7 repelling beads joined by 7 springs

Classical beads a to g move in three dimensions. Each of the springs ab, af, bc, cd, cf, cg, de has the energy r²/2, and each of the 21 pairs of beads adds 1/r, r being their distance. Springs can cross. Enclose the lowest energy E₀.

Bounds are rounded outwards (lower ones down, upper ones up), the best c down, and energies in other dimensions up. Gaps come from the printed bounds.

For any w > 0, 1/r ≥ m(w) − wr²/2 with m = (3/2)w^(1/3), and equality at w = 1/r³. Giving each pair a weight w leaves Σ m(w) plus a quadratic form in the positions, with the matrix Ω = L − L(w), where L is the springs' graph Laplacian and L(w) that of the weights. So Ω ⪰ 0 proves E₀ ≥ Σ m(w).

Equal weights. The degrees are 2, 2, 4, 2, 1, 2, 1, and det(λ − L) = λ(λ − 2)(λ⁵ − 12λ⁴ + 50λ³ − 88λ² + 62λ − 14). Its lowest nonzero root, 0.43305, must cover the eigenvalue 7w of L(w), so w = 0.06186 (rounded down) and E₀ ≥ 12.45.

Paths. There are 7, 8, 5, 1 pairs at graph distances D = 1, 2, 3, 4. Try w = c/D³. By Cauchy–Schwarz a pair's r² is at most D times the sum of r² along a shortest path, so it loads each spring there by c/D², shared equally among such paths. The loads, divided by c, are
cd: 1 + 4/4 + 4/9 + 1/16 = 2.5069
bc cf: 1 + 3/4 + 2/9 + (1/2)/16 = 2.0035
cg: 1 + 3/4 + 2/9 = 1.9722
de: 1 + 1/4 + 3/9 + 1/16 = 1.6458
ab af: 1 + 1/4 + 1/9 + (1/2)/16 = 1.3924
Loads up to 1 keep Ω ⪰ 0, so c ≈ 0.3989. The unrounded c gives m ≈ 1.1042, 0.5521, 0.3681, 0.2760 and E₀ ≥ 14.26. Testing Ω directly allows c = 0.5168, for 15.54.

Free weights. E is convex in the Gram matrix of the beads, so its minimum in 6 dimensions is easy to find, and its unrounded distances give the best w, here rounded down.
pairs | D | r | w | m
ab af | 1 | 1.123 | 0.705 | 1.33502
bc cf | 1 | 1.319 | 0.435 | 1.13655
cd | 1 | 1.464 | 0.319 | 1.02492
cg | 1 | 1.279 | 0.478 | 1.17283
de | 1 | 1.169 | 0.625 | 1.28248
ac | 2 | 1.974 | 0.129 | 0.75792
bd df | 2 | 2.514 | 0.0629 | 0.59654
bf | 2 | 1.431 | 0.341 | 1.04796
bg fg | 2 | 2.210 | 0.0926 | 0.67862
ce | 2 | 2.632 | 0.0548 | 0.56975
dg | 2 | 2.092 | 0.109 | 0.71653
ad | 3 | 3.225 | 0.0298 | 0.46505
ag | 3 | 2.863 | 0.0426 | 0.52388
be ef | 3 | 3.617 | 0.0211 | 0.41449
eg | 3 | 3.097 | 0.0336 | 0.48403
ae | 4 | 4.327 | 0.0123 | 0.34625
Ω has the diagonal 0.376, 0.342, 2.149, 0.791, 0.232, 0.342, 0.152, and exact elimination finds only the positive pivots 0.376, 0.111, 0.169, 0.07, 0.0006, 0.0008. So E₀ ≥ 16.7140. Weights of 14 digits (<0.01 s) give 16.721650, and with the best of 150 descents in 3D,
16.721650 ≤ E₀ ≤ 16.721651.

Relative to the upper bound, the gap is 26% with equal weights, 15% with paths, 7.1% with the best c and under 0.0001% with free weights. The relaxed optimum spans 3 dimensions (numerically), with Σx² = 13.6, 3.03, 1.02 along its principal axes. The best energies found in 1D (20.7808) and in 2D (16.7730) obey the same bound.